Sums of squares for the XX ladder

Each cell n ∈ ℤ has two spins ½, with Pauli matrices (Xₙ, Yₙ, Zₙ) and (X′ₙ, Y′ₙ, Z′ₙ), and

H = Σₙ [XₙXₙ₊₁ + YₙYₙ₊₁ + X′ₙX′ₙ₊₁ + Y′ₙY′ₙ₊₁ + 2 (XₙX′ₙ + YₙY′ₙ)].

Bound the ground-state energy per cell, e, by writing H as a constant plus squares.

Bounds are rounded outwards (lower ones down, upper ones up), but values after ≈ are rounded to the nearest. Gaps come from the printed numbers.

Term by term, e ≥ −8. Anticommuting terms do better: (Y₁Y₂ + 2X₁X′₁)² = 5, (X₁X₂ + 2Y₁Y′₁)² = 5 and (X′₁X′₂ + Y′₂Y′₃)² = 2, so e ≥ −√5 − √5 − √2 ≥ −5.887.

A square A†A has a nonnegative mean, and a Pauli string's lies in [−1, 1]. Write ≃ for equality once summed over translates.
A = 8 + 7X₁X′₁ − X₂X′₂ + 3Y₁Y₂ + 3Y′₁Y′₂ has A†A = 132 + 112X₁X′₁ − 16X₂X′₂ + 48Y₁Y₂ + 48Y′₁Y′₂ − 14X₁X′₁X₂X′₂ + 18Y₁Y′₁Y₂Y′₂ ≃ 132 + 96X₁X′₁ + 48Y₁Y₂ + 48Y′₁Y′₂ − 14X₁X′₁X₂X′₂ + 18Y₁Y′₁Y₂Y′₂.
B = 8 + 7Y₁Y′₁ − Y₂Y′₂ + 3X₁X₂ + 3X′₁X′₂ has B†B = 132 + 112Y₁Y′₁ − 16Y₂Y′₂ + 48X₁X₂ + 48X′₁X′₂ + 18X₁X′₁X₂X′₂ − 14Y₁Y′₁Y₂Y′₂ ≃ 132 + 96Y₁Y′₁ + 48X₁X₂ + 48X′₁X′₂ + 18X₁X′₁X₂X′₂ − 14Y₁Y′₁Y₂Y′₂.
The summand of H is then ≃ (1/48) A†A + (1/48) B†B − 11/2 − (1/12) X₁X′₁X₂X′₂ − (1/12) Y₁Y′₁Y₂Y′₂, so e ≥ −11/2 − 1/12 − 1/12 = −17/3 ≈ −5.6667.

A better choice:
C = 7 + 2X′₁X₂ + 3Z′₁Z₂ − 2Y₂Y′₂ + 7Z₂Z′₂ + 5X₁X₂ + 5Y₂Y₃ has C†C = 165 + 20X₁X′₁ + 28X′₁X₂ − 12Y′₁Y₂ + 42Z′₁Z₂ + 28X₂X′₂ − 28Y₂Y′₂ + 98Z₂Z′₂ − 20Y′₂Y₃ + 70X₁X₂ + 42Z′₁Z′₂ + 70Y₂Y₃ ≃ 165 + 48X₁X′₁ − 28Y₁Y′₁ + 98Z₁Z′₁ + 28X′₁X₂ − 32Y′₁Y₂ + 42Z′₁Z₂ + 70X₁X₂ + 70Y₁Y₂ + 42Z′₁Z′₂.
D = 3 + 6X′₁X₂ + 8Y′₁Y₂ + 4Z′₁Z₂ + 10X₂X′₂ + 6Y₂Y′₂ − 9Z₂Z′₂ + 5Y′₁Y′₂ has D†D = 367 − 28X′₁X₂ + 60Y′₁Y₂ − 72Z′₁Z₂ + 168X₂X′₂ + 296Y₂Y′₂ − 174Z₂Z′₂ + 120X′₁X′₂ + 126Y′₁Y′₂ − 72Z′₁Z′₂ ≃ 367 + 168X₁X′₁ + 296Y₁Y′₁ − 174Z₁Z′₁ − 28X′₁X₂ + 60Y′₁Y₂ − 72Z′₁Z₂ + 120X′₁X′₂ + 126Y′₁Y′₂ − 72Z′₁Z′₂.
E = 4 − 3X′₁X₂ − Y′₁Y₂ − Z′₁Z₂ + Y₂Y′₂ + Z₂Z′₂ + Y₂Y₃ has E†E = 30 − 26X′₁X₂ − 14Y′₁Y₂ − 14Z′₁Z₂ − 2X₂X′₂ + 8Y₂Y′₂ + 8Z₂Z′₂ + 2Y′₂Y₃ − 2Y′₁Y′₂ − 2Z′₁Z′₂ + 8Y₂Y₃ − 2Y′₁Y₃ ≃ 30 − 2X₁X′₁ + 8Y₁Y′₁ + 8Z₁Z′₁ − 26X′₁X₂ − 12Y′₁Y₂ − 14Z′₁Z₂ + 8Y₁Y₂ − 2Y′₁Y′₂ − 2Z′₁Z′₂ − 2Y′₁Y₃.
The summand of H is then ≃ 0.01385 C†C + 0.00798 D†D + 0.003 E†E − 5.30391 + 0.00056 X₁X′₁ + 0.00172 Y₁Y′₁ + 0.00722 Z₁Z′₁ − 0.08636 X′₁X₂ + 0.0004 Y′₁Y₂ + 0.03486 Z′₁Z₂ + 0.0305 X₁X₂ + 0.0065 Y₁Y₂ + 0.0424 X′₁X′₂ + 0.00052 Y′₁Y′₂ − 0.00114 Z′₁Z′₂ + 0.006 Y′₁Y₃, so e ≥ −5.52209, after subtracting the sizes of the leftover strings.

Matrix-product states of bond dimension χ give e ≤ −4.734 (χ = 2), −4.914 (χ = 4), −4.923 (χ = 8) and −4.925 (χ = 16 to 32). From its unrounded means, the best has ⟨C†C⟩ = 19.8, ⟨D†D⟩ = 21.2 and ⟨E†E⟩ = 3.6. With their weights these contribute 0.274 + 0.169 + 0.011 = 0.454 to its excess of about 0.597 over −5.52209, and the leftover strings the rest. The best product state found has −4.000, which puts the correlation energy at about 0.925. Gaps to −4.925 below are fractions of that.

A semidefinite program finds the best squares built from all strings, of limited length, in a window of sites (ordered 1, 1′, 2, …), with leftover terms of H bounded by their size:

most factors | most sites spanned | window | strings | e ≥ | gap | time
1 | 1 | 4 | 13 | −8 | 332% | 0.02 s
1 | 1 | 12 | 37 | −8 | 332% | 0.02 s
2 | 2 | 4 | 40 | −5.657 | 79% | 0.02 s
2 | 2 | 10 | 112 | −5.283 | 39% | 0.08 s
2 | 3 | 6 | 100 | −5.175 | 27% | 0.06 s
3 | 3 | 4 | 112 | −5.657 | 79% | 0.05 s
3 | 3 | 6 | 208 | −5.142 | 23% | 0.2 s
2 | 3 | 10 | 184 | −5.053 | 14% | 0.4 s
3 | 3 | 8 | 304 | −5.037 | 12% | 2 s
3 | 4 | 6 | 397 | −5.142 | 23% | 0.8 s
4 | 4 | 6 | 640 | −5.142 | 23% | 3 s

So −5.037 ≤ e ≤ −4.925. The lower bound comes from the row (3, 3, 8), by a separate certificate that is not printed.

uncertified mean | best row's optimum | trial state
XₙXₙ₊₁ | −0.483 | −0.424
YₙYₙ₊₁ | −0.483 | −0.424
X′ₙX′ₙ₊₁ | −0.483 | −0.424
Y′ₙY′ₙ₊₁ | −0.483 | −0.424
XₙX′ₙ | −0.777 | −0.807
YₙY′ₙ | −0.777 | −0.807
ZₙZ′ₙ | −0.572 | −0.629
X′ₙXₙ₊₁ | 0.438 | 0.390
Y′ₙYₙ₊₁ | 0.438 | 0.390